Rotating before bounding: five Pauli strings on five qubits

Each site has a spin ½ with Pauli matrices X, Y, Z, and a string is a product of these. Enclose the lowest eigenvalue E₀ of
  (a) H = −2Y₃ + 2Z₁Z₂ + Z₁Z₄ + 2Y₁Z₃Y₅ + Z₂Y₃X₅
  (b) H = Y₃ − Z₁Z₂ + Z₁Z₄ + Y₁Z₃Y₅ − Z₂Y₃X₅
  (c) H = −Y₃ − Z₁Z₂ − 2Z₁Z₄ + 2Y₁Z₃Y₅ − Z₂Y₃X₅

Bounds, including intermediate ones, are rounded outwards (lower ones down, upper ones up). Percentages come from the rounded numbers as printed.

(a) A sum Σ aP of mutually anticommuting strings squares to Σ a², so it is at least −√(Σ a²). Splitting the terms into such groups,
  −2Y₃ + 2Y₁Z₃Y₅ ≥ −√(4 + 4) = −2√2
  2Z₁Z₂ + Z₁Z₄ + Z₂Y₃X₅ ≥ −4 (term by term)
and E₀ ≥ −4 − 2√2 ≥ −6.8285.

A unitary U = exp(iθG/2) keeps the spectrum but changes this bound, so G and θ can be chosen to improve it. A string P that anticommutes with G becomes U†PU = cP + i·sPG, where c = cos θ and s = sin θ. G = Y₁X₃Y₅ with c = 0.6, s = 0.8 sends
  −2Y₃ → −1.2Y₃ − 1.6Y₁Z₃Y₅, 2Z₁Z₂ → 1.2Z₁Z₂ + 1.6X₁Z₂X₃Y₅, Z₁Z₄ → 0.6Z₁Z₄ + 0.8X₁X₃Z₄Y₅, 2Y₁Z₃Y₅ → 1.2Y₁Z₃Y₅ − 1.6Y₃
and gives H′ = −2.8Y₃ − 0.4Y₁Z₃Y₅ + 1.2Z₁Z₂ + 1.6X₁Z₂X₃Y₅ + 0.6Z₁Z₄ + 0.8X₁X₃Z₄Y₅ + Z₂Y₃X₅.

Grouping again,
  1.2Z₁Z₂ + 0.8X₁X₃Z₄Y₅ ≥ −1.443
  −2.8Y₃ + 1.6X₁Z₂X₃Y₅ ≥ −3.225
  0.6Z₁Z₄ − 0.4Y₁Z₃Y₅ ≥ −0.722
  Z₂Y₃X₅ ≥ −1
so E₀ ≥ −6.39.

For an upper bound, use the original H and take these blocks side by side (unnormalized, with Z = 1 on ↑):
  |↑↑↑⟩ + |↑↑↓⟩ − i|↑↓↑⟩ − i|↑↓↓⟩ − 5|↓↑↑⟩ + 5|↓↑↓⟩ − 5i|↓↓↑⟩ + 5i|↓↓↓⟩ on sites 1, 3 and 5, with ⟨Z₁⟩ = −12/13, ⟨Y₃⟩ = 12/13, ⟨Y₃X₅⟩ = −1, ⟨Y₁Z₃Y₅⟩ = −5/13
  |↑⟩ on site 2, with ⟨Z₂⟩ = 1
  |↑⟩ on site 4, with ⟨Z₄⟩ = 1
A term's mean is the product of its parts' means in the blocks. This gives ⟨H⟩ = −2·(12/13) + 2·(−12/13) − 12/13 + 2·(−5/13) − 1 = −83/13 ≤ −6.3846.

Hence −6.39 ≤ E₀ ≤ −6.3846, a gap of 0.085% of the trial energy's depth below the spectrum's mean (at 0). Numerically (uncertified) E₀ ≈ −6.38516, so the lower bound has 90% of the slack.

(b) Grouping the terms,
  Z₁Z₄ + Y₁Z₃Y₅ ≥ −√(1 + 1) = −√2
  −Z₁Z₂ + Y₃ − Z₂Y₃X₅ ≥ −3 (term by term)
and E₀ ≥ −3 − √2 ≥ −4.4143.

G = Y₁X₃Y₅ with c = 0.6, s = −0.8 sends
  Y₃ → 0.6Y₃ − 0.8Y₁Z₃Y₅, −Z₁Z₂ → −0.6Z₁Z₂ + 0.8X₁Z₂X₃Y₅, Z₁Z₄ → 0.6Z₁Z₄ − 0.8X₁X₃Z₄Y₅, Y₁Z₃Y₅ → 0.6Y₁Z₃Y₅ + 0.8Y₃
and gives H′ = 1.4Y₃ − 0.2Y₁Z₃Y₅ − 0.6Z₁Z₂ + 0.8X₁Z₂X₃Y₅ + 0.6Z₁Z₄ − 0.8X₁X₃Z₄Y₅ − Z₂Y₃X₅.

Grouping again,
  −0.6Z₁Z₂ + 0.8X₁Z₂X₃Y₅ ≥ −1
  1.4Y₃ − 0.8X₁X₃Z₄Y₅ ≥ −1.613
  0.6Z₁Z₄ − 0.2Y₁Z₃Y₅ ≥ −0.633
  −Z₂Y₃X₅ ≥ −1
so E₀ ≥ −4.246.

For an upper bound, use the original H and take these blocks side by side:
  |↑↑↑⟩ − |↑↑↓⟩ + i|↑↓↑⟩ − i|↑↓↓⟩ + 6|↓↑↑⟩ + 6|↓↑↓⟩ − 6i|↓↓↑⟩ − 6i|↓↓↓⟩ on sites 1, 3 and 5, with ⟨Z₁⟩ = ⟨Y₃⟩ = −35/37, ⟨Y₃X₅⟩ = −1, ⟨Y₁Z₃Y₅⟩ = −12/37
  |↓⟩ on site 2, with ⟨Z₂⟩ = −1
  |↑⟩ on site 4, with ⟨Z₄⟩ = 1
This gives ⟨H⟩ = −35/37 − (−35/37)·(−1) − 35/37 − 12/37 − (−1)·(−1) = −154/37 ≤ −4.1621.

Hence −4.246 ≤ E₀ ≤ −4.1621, a gap of 2.0% of the trial energy's depth below the spectrum's mean (at 0). Numerically E₀ ≈ −4.1623, so the lower bound has over 99% of the slack.

(c) Grouping the terms,
  −2Z₁Z₄ + 2Y₁Z₃Y₅ ≥ −√(4 + 4) = −2√2
  −Z₁Z₂ − Y₃ − Z₂Y₃X₅ ≥ −3 (term by term)
and E₀ ≥ −3 − 2√2 ≥ −5.8285.

G = Y₁X₃Y₅ with c = 0.96, s = −0.28 sends
  −Y₃ → −0.96Y₃ + 0.28Y₁Z₃Y₅, −Z₁Z₂ → −0.96Z₁Z₂ + 0.28X₁Z₂X₃Y₅, −2Z₁Z₄ → −1.92Z₁Z₄ + 0.56X₁X₃Z₄Y₅, 2Y₁Z₃Y₅ → 1.92Y₁Z₃Y₅ + 0.56Y₃
and gives H′ = −0.4Y₃ + 2.2Y₁Z₃Y₅ − 0.96Z₁Z₂ + 0.28X₁Z₂X₃Y₅ − 1.92Z₁Z₄ + 0.56X₁X₃Z₄Y₅ − Z₂Y₃X₅.

Grouping again,
  −0.96Z₁Z₂ + 0.56X₁X₃Z₄Y₅ ≥ −1.112
  −0.4Y₃ + 0.28X₁Z₂X₃Y₅ ≥ −0.489
  −1.92Z₁Z₄ + 2.2Y₁Z₃Y₅ ≥ −2.92
  −Z₂Y₃X₅ ≥ −1
so E₀ ≥ −5.521.

For an upper bound, use the original H and take these blocks side by side:
  4|↑↑↑⟩ + 4|↑↑↓⟩ + 4i|↑↓↑⟩ + 4i|↑↓↓⟩ − |↓↑↑⟩ + |↓↑↓⟩ + i|↓↓↑⟩ − i|↓↓↓⟩ on sites 1, 3 and 5, with ⟨Z₁⟩ = ⟨Y₃⟩ = 15/17, ⟨Y₃X₅⟩ = 1, ⟨Y₁Z₃Y₅⟩ = −8/17
  |↑⟩ on site 2, with ⟨Z₂⟩ = 1
  |↑⟩ on site 4, with ⟨Z₄⟩ = 1
This gives ⟨H⟩ = −15/17 − 15/17 − 2·(15/17) + 2·(−8/17) − 1 = −93/17 ≤ −5.4705.

Hence −5.521 ≤ E₀ ≤ −5.4705, a gap of 0.92% of the trial energy's depth below the spectrum's mean (at 0). Numerically E₀ ≈ −5.4721, so the lower bound has 97% of the slack.